Glauber dynamics of the Ising antiferromagnet in a field on the anisotropic triangular lattice

Every site of the anisotropic triangular lattice (each site has 4 slanted bonds and 2 horizontal bonds) has a spin + or −. A configuration's weight has a factor 5/6 per slanted bond with equal spins, 2/3 per horizontal bond with equal spins and 2 per +. At rate 1 each site is redrawn given the rest. Bound the generator's least nonzero decay rate Δ, for all large periodic systems whose sides are multiples of 6 cells.

All bounds and ranges are rounded outwards (lower limits down, upper ones up). The percentage width comes from the printed bounds.

Dobrushin's bound. A one-site difference between two coupled copies heals at rate 1. It spreads to a neighbour no faster than its influence, the total variation by which it changes that neighbour's law. So Δ ≥ 1 − Σ influence. Throughout, outside neighbours are treated as independent, even if shared or adjacent, which only adds cases. A site's law, as one neighbour (the partner) changes, with one row for each value of its odds:
other neighbours | odds +:− without the partner | P(+) if the partner is +, − | influence (decimals rounded up)
slanted bond (largest only):
slanted +++, horizontal ++ | 125:243 | 625/2083, 50/131 | 0.0817
slanted +++, horizontal +− | 125:108 | 625/1273, 25/43 | 0.0905
slanted +++, horizontal −− | 125:48 | 625/913, 25/33 | 200/2739
slanted ++−, horizontal ++ | 20:27 | 50/131, 8/17 | 198/2227
slanted ++−, horizontal +− | 5:3 | 25/43, 2/3 | 11/129
slanted +−−, horizontal ++ | 16:15 | 8/17, 32/57 | 88/969
slanted +−−, horizontal +− | 12:5 | 2/3, 72/97 | 22/291
slanted −−−, horizontal ++ | 192:125 | 32/57, 1152/1777 | 0.0869
horizontal bond (largest only):
slanted ++++, horizontal + | 625:972 | 625/2083, 625/1273 | 0.1910
slanted ++++, horizontal − | 625:432 | 625/1273, 625/913 | 0.1936
slanted +++−, horizontal + | 25:27 | 50/131, 25/43 | 1125/5633
slanted +++−, horizontal − | 25:12 | 25/43, 25/33 | 250/1419
slanted ++−−, horizontal + | 4:3 | 8/17, 2/3 | 10/51
slanted ++−−, horizontal − | 3:1 | 2/3, 9/11 | 5/33
slanted +−−−, horizontal + | 48:25 | 32/57, 72/97 | 1000/5529
slanted −−−−, horizontal + | 1728:625 | 1152/1777, 2592/3217 | 0.1575
With the largest influences rounded up, 1 − (4·88/969 + 2·0.1998) gives Δ ≥ 0.237.

Pairs. Minus the generator is a sum H of projectors hₓ = 1 − (conditional average over site x), which commute unless adjacent, so H² ≥ H + Σ{h,h′} over bonds. Also {h,h′} ≥ −c(h + h′), with c the two sites' maximal correlation given the rest. The largest distinct values:
bond | their odds without each other | joint weights | c²
slanted | 16:15, 16:15 | [[256,288], [288,225]] | 25344²/(544·513·544·513) = 7744/938961
horizontal | 25:27, 25:27 | [[1250,2025], [2025,1458]] | 2278125²/(3275·3483·3275·3483) = 0.0399
So the largest c on each bond equals the largest influence, and this gains nothing on Dobrushin.

The coefficient of h may depend on the other sites, which h leaves alone. An exact check shows {h,h′} + ah + a′h′ ≥ 0 with these a, listed by the site's odds without its partner, for partner +, −:
slanted bond: 125:243 → 0.08, 0.09; 192:125 → 0.08, 0.12; 432:125 → 0.06, 0.09; 972:125 → 0.04, 0.06; 125:108 → 0.09, 0.11; 125:48 → 0.08, 0.09; 20:27 → 0.08, 0.1; 27:5 → 0.05, 0.07; 5:3 → 0.08, 0.11; 15:4 → 0.06, 0.09; 16:15 → 0.08, 0.11; 12:5 → 0.07, 0.1
horizontal bond: 625:972 → 0.21, 0.19; 1728:625 → 0.13, 0.27; 3888:625 → 0.09, 0.25; 625:432 → 0.19, 0.21; 25:27 → 0.19, 0.22; 48:25 → 0.16, 0.24; 108:25 → 0.11, 0.23; 25:12 → 0.16, 0.23; 4:3 → 0.18, 0.23; 3:1 → 0.14, 0.23
Over its bonds, a site's a add up, for example, to 4·0.09 + 0.19 + 0.19 = 0.74 amid slanted ++++, horizontal +−; 0.09 + 3·0.08 + 2·0.19 = 0.71 amid slanted +++−, horizontal ++; 0.11 + 3·0.08 + 0.22 + 0.16 = 0.73 amid slanted +++−, horizontal +−; 2·0.1 + 2·0.08 + 2·0.18 = 0.72 amid slanted ++−−, horizontal ++; 2·0.11 + 2·0.07 + 0.23 + 0.14 = 0.73 amid slanted ++−−, horizontal +−; 0.09 + 3·0.06 + 2·0.23 = 0.73 amid slanted +++−, horizontal −−; 0.08 + 3·0.11 + 2·0.16 = 0.73 amid slanted +−−−, horizontal ++; 0.06 + 3·0.1 + 0.24 + 0.11 = 0.71 amid slanted +−−−, horizontal +−. The largest possible sum is 0.74, so Δ ≥ 0.26.

Clusters. A semidefinite program shares the products in H² among the bonds and the connected sets of k sites, so that each set's Σb{h,h′} + Σah is ≥ 0 for every boundary. Then Δ ≥ 1 − Σa, summed over the sets that contain a site.
k | shapes | boundary cases | Δ ≥ (each a constant) | Δ ≥ (each a depends on the neighbours) | unknowns in the latter | seconds
2 | 2 | 133 | 0.237 | 0.303 | 44 | 0.1
3 | 4 | 2394 | 0.561 | 0.584 | 274 | 9
Without the positive products of non-neighbours, k = 3 gives 0.584.

Upper bound. Δ ≤ ⟨H²⟩/⟨H⟩ for any test function. Take Σεₓuₓ, with u = 1, −1 on +, − and ε having phases in multiples of π/3 whose differences have mean cosine 0 on slanted bonds and −1 on horizontal bonds (averaging over the pattern's symmetric images gives every such bond that mean). With dₓ = hₓuₓ, the ratio is 1 + 2Σ_bonds Re(ε*ε′)⟨dd′⟩/Σ_sites |ε|²⟨d²⟩. Each average lies between its extremes over all boundary conditions of a surrounding patch:
patch | ⟨d²⟩ | ⟨dd′⟩ slanted | ⟨dd′⟩ horizontal | Δ ≤
10 sites (0.05 s) | 0.815 to 0.929 | 0.062 to 0.0789 | 0.145 to 0.175 | 0.688
14 sites (0.08 s) | 0.829 to 0.923 | 0.0639 to 0.0776 | 0.147 to 0.173 | 0.682
20 sites (2 s) | 0.86 to 0.899 | 0.0662 to 0.0754 | 0.151 to 0.168 | 0.665
Per cell, the last is 1 + (−2·0.151)/(0.899). So 0.584 ≤ Δ ≤ 0.665, a width of 12% of the upper bound.